Ground-state bootstrap of a circuit of four Josephson junctions on three islands

Superconducting islands 1, 2 and 3 and the ground, 0, are joined by the junctions 1–0, 2–0, 2–3 (area 0.5, flux phase π) and 3–0. A junction of the default area, 1, has capacitance C and Josephson energy 3, in units of e²/2C. A further capacitance 0.5C joins 1–3. H = 4nᵀc⁻¹n + V, where c is the capacitance matrix in units of C, nⱼ = −i ∂/∂φⱼ counts Cooper pairs, with no cut-off, and
  V = −3 cos φ₁ − 3 cos φ₂ − 3 cos φ₃ + 1.5 cos(φ₂ − φ₃).
Bound the ground energy E₀ on both sides.

Bounds, including derived ones, are rounded outwards (lower ones down, upper ones up). Gaps and growth factors come from the printed numbers.

Here c = [1.5, 0, −0.5; 0, 1.5, −0.5; −0.5, −0.5, 2], so the charging energy is (44n₁² + 8n₁n₂ + 24n₁n₃ + 44n₂² + 24n₂n₃ + 36n₃²)/15. The ground state is invariant under (φ₁, φ₂, φ₃) → (−φ₁, −φ₂, −φ₃). For an angle θ, write i[H, θ] = 2κm with [θ, m] = i, and V′ = i[m, V]. The stationarity of m sin tθ is the recursion 2κt⟨m cos tθ m⟩ = ⟨V′ sin tθ⟩ − ½κt³⟨cos tθ⟩. For instance, at t = 1:
  θ = φ₁: κ = 44/15, m = (11n₁ + n₂ + 3n₃)/11, V′ = (33 sin φ₁ + 3 sin φ₂ + 9 sin φ₃ + 3 sin(φ₂ − φ₃))/11
    ⟨m cos θ m⟩ = (495 − 484⟨cos φ₁⟩ − 495⟨cos 2φ₁⟩ − 45⟨cos(φ₁ + φ₂)⟩ − 135⟨cos(φ₁ + φ₃)⟩ + 135⟨cos(φ₁ − φ₃)⟩ + 45⟨cos(φ₁ − φ₂)⟩ − 45⟨cos(φ₁ + φ₂ − φ₃)⟩ + 45⟨cos(φ₁ − φ₂ + φ₃)⟩)/1936
  θ = φ₂: κ = 44/15, m = (n₁ + 11n₂ + 3n₃)/11, V′ = (3 sin φ₁ + 33 sin φ₂ + 9 sin φ₃ − 12 sin(φ₂ − φ₃))/11
    ⟨m cos θ m⟩ = (495 − 484⟨cos φ₂⟩ − 180⟨cos φ₃⟩ − 45⟨cos(φ₁ + φ₂)⟩ + 45⟨cos(φ₁ − φ₂)⟩ − 495⟨cos 2φ₂⟩ − 135⟨cos(φ₂ + φ₃)⟩ + 135⟨cos(φ₂ − φ₃)⟩ + 180⟨cos(2φ₂ − φ₃)⟩)/1936

For a real periodic F, H is the local energy ε = (H exp F)/exp F plus a positive form in the operators ∂ⱼ − ∂ⱼF. Take
  F = 0.53 cos φ₁ + 0.52 cos φ₂ + 0.55 cos φ₃ − 0.15 cos(φ₂ − φ₃)
  ∂₁F = −0.53 sin φ₁
  ∂₂F = −0.52 sin φ₂ + 0.15 sin(φ₂ − φ₃)
  ∂₃F = −0.55 sin φ₃ − 0.15 sin(φ₂ − φ₃)
  ε = (−91018 − 108400 cos φ₁ − 100700 cos φ₂ − 113520 cos φ₃ + 30899 cos 2φ₁ + 5512 cos(φ₁ + φ₂) + 17490 cos(φ₁ + φ₃) − 17490 cos(φ₁ − φ₃) − 5512 cos(φ₁ − φ₂) + 29744 cos 2φ₂ + 17160 cos(φ₂ + φ₃) + 53340 cos(φ₂ − φ₃) + 27225 cos 2φ₃ + 3180 cos(φ₁ + φ₂ − φ₃) − 3180 cos(φ₁ − φ₂ + φ₃) − 12480 cos(2φ₂ − φ₃) − 9900 cos(φ₂ − 2φ₃) + 3150 cos(2φ₂ − 2φ₃))/75000
A sum of squares proves ε ≥ −4.05, so E₀ ≥ −4.05.

At level L, an operator O combines products of up to L of V's exponentials, and of up to L − 1 with one nⱼ. Every state has ⟨O†O⟩ ≥ 0, and the ground state is stationary and has ⟨O†[H, O]⟩ ≥ 0 too. The least and greatest ⟨H⟩ that they allow bound E₀, by exactly checked semidefinite duals. The gap is from the lower bound to the best trial energy, relative to the energy gained from V, −E₀ ≈ 3.12.

L | operators | lower, from ⟨O†O⟩ alone | lower | upper | gap | seconds
1 | 12 | −3.84 | −3.56 | none | 0.14 | 0.1
2 | 62 | −3.187 | −3.1240 | −1.70 | 0.0021 | 6

Trial states give E₀ ≤ −3.053 (a product state) and E₀ ≤ −3.1174 (all |nⱼ| ≤ 9). The bootstrap's upper bound can't pass about −2.78, the ground energy with n shifted by (0.5, 0.5, 0.5), whose commutators are the same. With constraints left out at level 2:

restriction | lower | distance from the best trial energy grows by
no exponential multiplies an nⱼ | −3.22 | ×16
⟨O†[H, O]⟩ ≥ 0 only at level 1, stationarity kept | −3.182 | ×9.8
no new operator uses φ₁ | −3.30 | ×28
no new operator uses φ₂ | −3.177 | ×9.0
no new operator uses φ₃ | −3.182 | ×9.8

The constraints bound other means too. The last two columns are uncertified.

mean of | certified at level 2, with ⟨H⟩ ≤ the trial energy | an optimum of ⟨O†O⟩ ≥ 0 at level 1 | product state
cos φ₁ | [0.609, 0.649] | 0.66 | 0.62
cos φ₂ | [0.475, 0.531] | 0.56 | 0.52
cos(φ₂ − φ₃) | [0.185, 0.238] | 0.19 | 0.31
cos φ₃ | [0.557, 0.610] | 0.61 | 0.59
n₁² | [0.236, 0.279] | 0.20 | 0.24
n₁n₂ | [−0.0089, −0.0019] | −0.0060 | 0 within 10⁻⁴
n₃² | [0.199, 0.247] | 0.17 | 0.21

The mean of 1.5 cos(φ₂ − φ₃) is provably positive, so that term is frustrated. O = 0.2 sin φ₁ + 0.7 sin φ₂ − sin φ₃ + 0.4 sin(φ₂ − φ₃) has zero mean, ⟨O[H, O]⟩ ≤ 2.841 and ⟨O²⟩ ≥ 1.143, so E₁ − E₀ ≤ 2.486 (diagonalization gives 2.139). With a flux phase of 0 on junction 2–3 instead, level 2 and a trial state put E₀ in [−4.478, −4.465], lower by at least 1.34. Second-order perturbation theory gives −5.24, which is provably too low.